Binary alloy on the three-layer fcc(111) film, with V₁, V₁′, V₁″, V₃″ and ε_B

The infinite three-layer fcc(111) film consists of the integer points (x, y, z) with x − y ≡ z mod 3 and z = 0, 2 (type A) or 1 (type B), with metric R² = x² + xy + y² + 2z². Each site has an occupation n = 0 or 1, and H = Σ V nᵢnⱼ, counting each pair once, with couplings labelled by symmetry class. A solute atom also costs ε_B on type B. A solute atom has n = 1, and a host atom n = 0.

class | R² | example | pairs per site
1 | 3 | (0,0,0) to (1,1,0), A–A | 2
1′ | 3 | (0,0,0) to (1,0,1), A–B | 2
1″ | 3 | (1,0,1) to (0,2,1), B–B | 1
3″ | 9 | (0,0,0) to (0,1,2), A–A, Δz = ±2 | 1

Bound the least energy per site E₀ at each concentration θ from 0 to 1/2, for (V₁, V₁′, V₁″, V₃″, ε_B) = (4, 1, 3, 1, 1).

With spatial averages θ = ⟨n⟩ and P = ⟨nᵢnⱼ⟩, the energy per site is E = 2V₁P₁ + 2V₁′P₁′ + V₁″P₁″ + V₃″P₃″ + (1/3)ε_B θ_B. An inequality that holds in every state of a small cluster can be averaged over all the cluster's symmetry images. That makes it a linear constraint on these moments in any configuration, periodic or not. Below, a, b, c, … are the values on a cluster's sites, in order, and brackets give the classes of their pairs. Coexisting domains of two structures attain the chord between their points (θ, E). Kanamori's method proves a chord to be E₀ by writing E minus the chord as a sum of nonnegative terms. Overall θ = (2θ_A + θ_B)/3.

For (4, 1, 3, 1, 1), E = (1/3)θ_B + 8P₁ + 2P₁′ + 3P₁″ + P₃″. A search of periodic cells suggests these structures, with moments (θ_A, θ_B, P₁, P₁′, P₁″, P₃″):
I: the pure host; (0, 0, 0, 0, 0, 0); θ = 0, E = 0
II: solute atoms only at (0,0,0), (2,0,2), with periods (2,2,0), (−2,4,0) (12-site cell); (1/4, 0, 0, 0, 0, 0); θ = 1/6, E = 0
III: solute atoms only at (0,0,0), (0,2,1), (2,0,2), with periods (2,2,0), (−2,4,0) (12-site cell); (1/4, 1/4, 0, 0, 0, 0); θ = 1/4, E = 1/12
IV: solute atoms only where 3x + z ≡ 0, 2, 7 mod 9 (9-site cell); (1/3, 1/3, 0, 1/9, 0, 1/9); θ = 1/3, E = 4/9
V: solute atoms only where 3x + z ≡ 0, 1, 2, 4 mod 9 (9-site cell); (1/3, 2/3, 0, 2/9, 1/3, 1/9); θ = 4/9, E = 16/9
VI: solute atoms only where x + y ≡ 0 mod 2 (6-site cell); (1/2, 1/2, 1/6, 1/6, 1/6, 1/6); θ = 1/2, E = 5/2

Chord I–II is exact, as E = (1/3)θ_B + 8P₁ + 2P₁′ + 3P₁″ + P₃″ ≥ 0.
On the tetrahedron a (0,0,0), b (1,1,0), c (−1,2,0), d (0,1,2) [types AAAA; ab, ac, bc in class 1; ad, bd, cd in 3″], the integer N = a+b+c+d has ⟨N⟩ = 4θ_A and ⟨N²⟩ = 4θ_A + 6P₁ + 6P₃″, so (N−1)(N−2) ≥ 0 gives L₁ = 1 − 4θ_A + 3P₁ + 3P₃″ ≥ 0.
Chord II–III is exact, as E − (θ − 1/6) = (1/6)L₁ + (15/2)P₁ + 2P₁′ + 3P₁″ + (1/2)P₃″ ≥ 0.
On the regular tetrahedron a (2,−1,0), b (0,0,0), c (1,1,0), d (1,0,1) [types AAAB; ab, ac, bc in 1; ad, bd, cd in 1′], N = a+b+c+d has ⟨N⟩ = 3θ_A + θ_B and ⟨N²⟩ = 3θ_A + θ_B + 6P₁ + 6P₁′, so (N−1)(N−2) ≥ 0 gives L₂ = 1 − 3θ_A − θ_B + 3P₁ + 3P₁′ ≥ 0.
On the regular tetrahedron a (0,0,0), b (0,−1,1), c (1,0,1), d (−1,1,1) [types ABBB; ab, ac, ad in 1′; bc, bd, cd in 1″], N = a+b+c+d has ⟨N⟩ = θ_A + 3θ_B and ⟨N²⟩ = θ_A + 3θ_B + 6P₁′ + 6P₁″, so (N−1)(N−2) ≥ 0 gives L₃ = 1 − θ_A − 3θ_B + 3P₁′ + 3P₁″ ≥ 0.
Chord III–IV is exact, as E − ((13/3)θ − 1) = (1/3)L₁ + (4/9)L₂ + (2/9)L₃ + (17/3)P₁ + (7/3)P₁″ ≥ 0.
On (2,−1,0), (0,0,0), (1,1,0) [types AAA; all pairs in class 1], (a+b+c−1)(a+b+c−2) ≥ 0 gives L₄ = 1 − 3θ_A + 3P₁ ≥ 0.
On (1,0,1), (2,1,1), (0,2,1) [types BBB; all pairs in class 1″], (a+b+c−1)(a+b+c−2) ≥ 0 gives L₅ = 1 − 3θ_B + 3P₁″ ≥ 0.
Chord IV–V is exact, as E − (12θ − 32/9) = (1/3)L₁ + (2/3)L₂ + (14/9)L₄ + L₅ + (1/3)P₁ ≥ 0.
On the sites of L₃, N = a+b+c+d has ⟨N⟩ = θ_A + 3θ_B and ⟨N²⟩ = θ_A + 3θ_B + 6P₁′ + 6P₁″, so (N−2)(N−3) ≥ 0 gives L₆ = 3 − 2θ_A − 6θ_B + 3P₁′ + 3P₁″ ≥ 0.
Chord V–VI is exact, as E − (13θ − 4) = (1/3)L₁ + (1/2)L₂ + (11/6)L₄ + (5/6)L₅ + (1/6)L₆ ≥ 0.

The formation energies E − (43/3)θ are −43/18 (II), −7/2 (III), −13/3 (IV), −124/27 (V) and −14/3 (VI). A linear program at fixed θ also bounds E₀, starting from the range that the one-site moments leave each term alone (Fréchet's inequalities). The table gives its bound at the θ of II, III, IV, V and VI as larger clusters are admitted, and the worst gap there, relative to the 11/9 by which IV beats a random arrangement with the same θ, which has E = 5/3.

θ | 1/6 | 1/4 | 1/3 | 4/9 | 1/2 | gap
each term alone (Fréchet) | 0 | 0 | 0 | 1/9 | 1/6 | 191%
plus L on ≤ 3 sites | 0 | 1/36 | 1/9 | 11/9 | 2 | 45%
plus L on ≤ 4 sites | 0 | 1/12 | 4/9 | 16/9 | 5/2 | 0

The searches whose results were kept took 0.02 s, with candidate clusters and inequalities already listed.